Weighted cluster bounds for the spinless t–V model on the diamond-decorated square lattice at n = 1/2

Spinless fermions move on an infinite two-dimensional lattice with sites A, B, C, D and E in each cell. Each cell's bonds, with the far end's cell offset in brackets, are A–B, A–C, A–D, A–E, B–A(1,0), C–A(1,0), D–A(0,1), E–A(0,1). Coordination numbers are 8 for A, and 2 for B, C, D and E.

  H = Σ_bonds [−t T_ij + V q_i q_j],

with T_ij = c†_i c_j + h.c. and q_i = n_i − ½. Here t = 1 and V = −1. There are n = 1/2 fermions per site, or 5/2 per cell, and e is the ground-state energy per site. How well do clusters of 2 to 14 sites bound e from below?

Bounds are rounded outwards (lower ones down, upper ones up), and a tiny safety margin can shift even round values. Unless stated otherwise, gaps and percentages come from the printed numbers.

Single bonds. First write H as a sum of two-site operators h.
  8 per cell (1 = A, 2 = B): h = −T_12 − q_1 q_2. With N = 0 to 2 fermions the lowest levels are −0.25, −0.75 and −0.25.
The minima add, so e ≥ 8 × (−0.75)/5 = −1.2000.

Upper bounds come from trial states. Uncorrelated sites, filled at random, have energy 0. A Hartree–Fock state in a tripled cell (densities that differ by up to 0.71 on equivalent sites) gives e ≤ −0.5335. Separate strips holding 11/12 of the bonds, in matrix-product states of bond dimension 50, give e ≤ −0.5089. Large domains of trial states with densities 1/5 and 4/5 give e ≤ −0.5673. A gap is the distance from a lower bound to −0.5673, relative to the energy 0.5673 gained over the uncorrelated sites.

Anderson's clusters. Averaging a ground state over the lattice's symmetries keeps its energy and gives equivalent terms equal means. The equivalent sites are B ~ C ~ D ~ E. So if a cluster operator h has the same total coefficient, for each type of term, as one cell of H, then 5e = ⟨h⟩, which is at least the lowest level λ of h over all sectors of particle number. Particle–hole symmetry makes a chemical potential unnecessary. A cluster's means refer to the lowest state of h, or to a mixture if there are several. The table gives the lower bound on e when each total is shared equally, and when the shares are optimized. Sites are named by position, so B10 is site B of cell (1,0).
row | sites | shape | bonds | largest sector | equal weights | optimized | gap | seconds
(a) | A00 B00 C00 | path | 2 | 3 | −0.9490 | −0.9490 | 67% | <0.1
(b) | A00 B00 A10 | path | 2 | 3 | −0.9490 | −0.9490 | 67% | <0.1
(c) | A00 B00 C00 A10 | 4-ring | 4 | 6 | −0.8001 | −0.8001 | 41% | <0.1
(d) | A00 B00 C00 D00 A10 | 4-ring, one dangling site | 5 | 10 | −0.7813 | −0.7512 | 32% | <0.1
(e) | A00 B00 C00 D00 E00 A01 | 4-ring, two dangling sites | 6 | 20 | −0.7523 | −0.7256 | 28% | <0.1
(f) | A00 B00 C00 D00 A01 A10 | 4-ring, two dangling sites | 6 | 20 | −0.8077 | −0.7510 | 32% | 0.1
(g) | A00 B00 C00 D00 E00 A01 A10 | two 4-rings | 8 | 35 | −0.7500 | −0.7191 | 27% | <0.1
(h) | A00 B00 C00 D00 E00 A01 B01 A10 | two 4-rings, one dangling site | 9 | 70 | −0.7349 | −0.7112 | 25% | 0.1
(i) | A01 B01 C01 A10 D10 E10 A11 B11 | two 4-rings, one dangling site | 9 | 70 | −0.7226 | −0.6760 | 19% | 0.1
(j) | A00 B00 C00 D00 E00 A01 B01 C01 A10 | two 4-rings, two dangling sites | 10 | 126 | −0.7177 | −0.7002 | 23% | 0.2
(k) | A01 B01 C01 A10 D10 E10 A11 B11 A21 | two 4-rings, two dangling sites | 10 | 126 | −0.7551 | −0.6753 | 19% | 0.2
(l) | A00 B00 C00 D00 E00 A01 B01 C01 A10 A11 | three 4-rings | 12 | 252 | −0.7272 | −0.6998 | 23% | 0.2
(m) | A01 B01 C01 A10 D10 E10 A11 B11 C11 A21 | three 4-rings | 12 | 252 | −0.7204 | −0.6382 | 12% | 0.2
(n) | A00 B00 C00 D00 E00 A01 B01 C01 A10 D10 E10 A11 | four 4-rings, 16 8-rings | 16 | 924 | −0.6924 | −0.6924 | 22% | 0.2
(o) | A01 B01 C01 A10 D10 E10 A11 B11 C11 D11 E11 A12 | three 4-rings, two dangling sites | 14 | 924 | −0.6815 | −0.5890 | 3.8% | 0.7
(p) | A00 B00 C00 D00 E00 A01 B01 C01 D01 E01 A10 D10 E10 A11 | four 4-rings, 16 8-rings, two dangling sites | 18 | 3432 | −0.6661 | −0.6398 | 13% | 3
(q) | A01 B01 C01 D01 A10 D10 E10 A11 B11 C11 D11 E11 A12 A21 | four 4-rings, one dangling site | 17 | 3432 | −0.6946 | −0.5875 | 3.6% | 3
With equal weights (f), (k), (l), (m) and (q) each lose to some smaller cluster. Optimized, (m) with 10 sites beats every equal-weight row. At equal size, optimized (o) beats (n) and (q) beats (p) despite having fewer bonds.

Number the sites as listed, from 1. Row (d) has bonds 12 13 14 25 35. Its optimized weights round to
  h = −3.96(T_12 + T_13)/2 − 1.55 T_14 − 2.49(T_25 + T_35)/2 − 3.79(q_1 q_2 + q_1 q_3)/2 − 2.66 q_1 q_4 − 1.55(q_2 q_5 + q_3 q_5)/2.
With 0, 1, 2, … fermions the lowest levels are about −2.00, −3.756, −3.755, −3.755, −3.756, −2.00. The proved minimum gives e ≥ −3.7558/5 ≥ −0.7512.

Row (e) has bonds 12 13 14 15 46 56. Its optimized weights round to
  h = −3.67(T_12 + T_13)/2 − 3.29(T_14 + T_15)/2 − 1.04(T_46 + T_56)/2 − 4.98(q_1 q_2 + q_1 q_3)/2 − 1.47(q_1 q_4 + q_1 q_5)/2 − 1.55(q_4 q_6 + q_5 q_6)/2.
The levels are about −2.00, −3.628, −3.628, −3.628, −3.628, −3.628, −2.00. The proved minimum gives e ≥ −3.6281/5 ≥ −0.7257. A separate certificate, not shown, has less rounded coefficients, and its own minimum over all particle numbers gives −0.7256.

Row (k) has bonds 12 13 27 37 45 46 57 67 78 89. In its certificate, h is the sum over rows of the coefficient times the average of the operators.
operators | equal share | mean at equal shares (uncertified) | optimized coefficient, rounded
T_ij, total −8:
  T_12, T_13, T_45, T_46 | 2/5 | 0.57 | −0.85
  T_27, T_37, T_57, T_67 | 2/5 | 0.37 | −5.73
  T_78 | 1/10 | 0.39 | −1.3
  T_89 | 1/10 | 0.90 | −0.12
q_i q_j, total −8:
  q_1 q_2, q_1 q_3, q_4 q_5, q_4 q_6 | 2/5 | −0.04 | −1.05
  q_2 q_7, q_3 q_7, q_5 q_7, q_6 q_7 | 2/5 | 0.02 | −5.71
  q_7 q_8 | 1/10 | −0.02 | −1.05
  q_8 q_9 | 1/10 | −0.20 | −0.19
The levels are about −2.00, −3.341, −3.375, −3.378, −3.32, −3.32, −3.378, −3.375, −3.341, −2.00. The proved minimum gives e ≥ −3.3776/5 ≥ −0.6756. A separate certificate with less rounded coefficients gives −0.6753. Equal weights let ⟨T_89⟩ exceed ⟨T_27⟩ by 0.53, and the optimum brings both to about 0.42.

Reweighting (k) gains 0.0798, or 42% of its gap at equal weights. By the unrounded bounds of separate runs, reweighting only T_ij gives 84% of that gain and only q_i q_j gives 48%.

The gap 0.1080 of (k) splits among the terms of H by the difference of their uncertified means:
term | coefficient per site | mean in the bound | in the best trial state | part of the gap
T_ij | −1.6 | 0.4202 | 0.3071 | 0.181
q_i q_j | −1.6 | 0.0019 | 0.0474 | −0.073

Result: −0.5875 ≤ e ≤ −0.5673, a gap of 3.6%. The lower bound comes from row (q), by a separate certificate that is not shown. The best single-domain mean-field energy found, −0.5335, is too high by 0.0338 to 0.0540.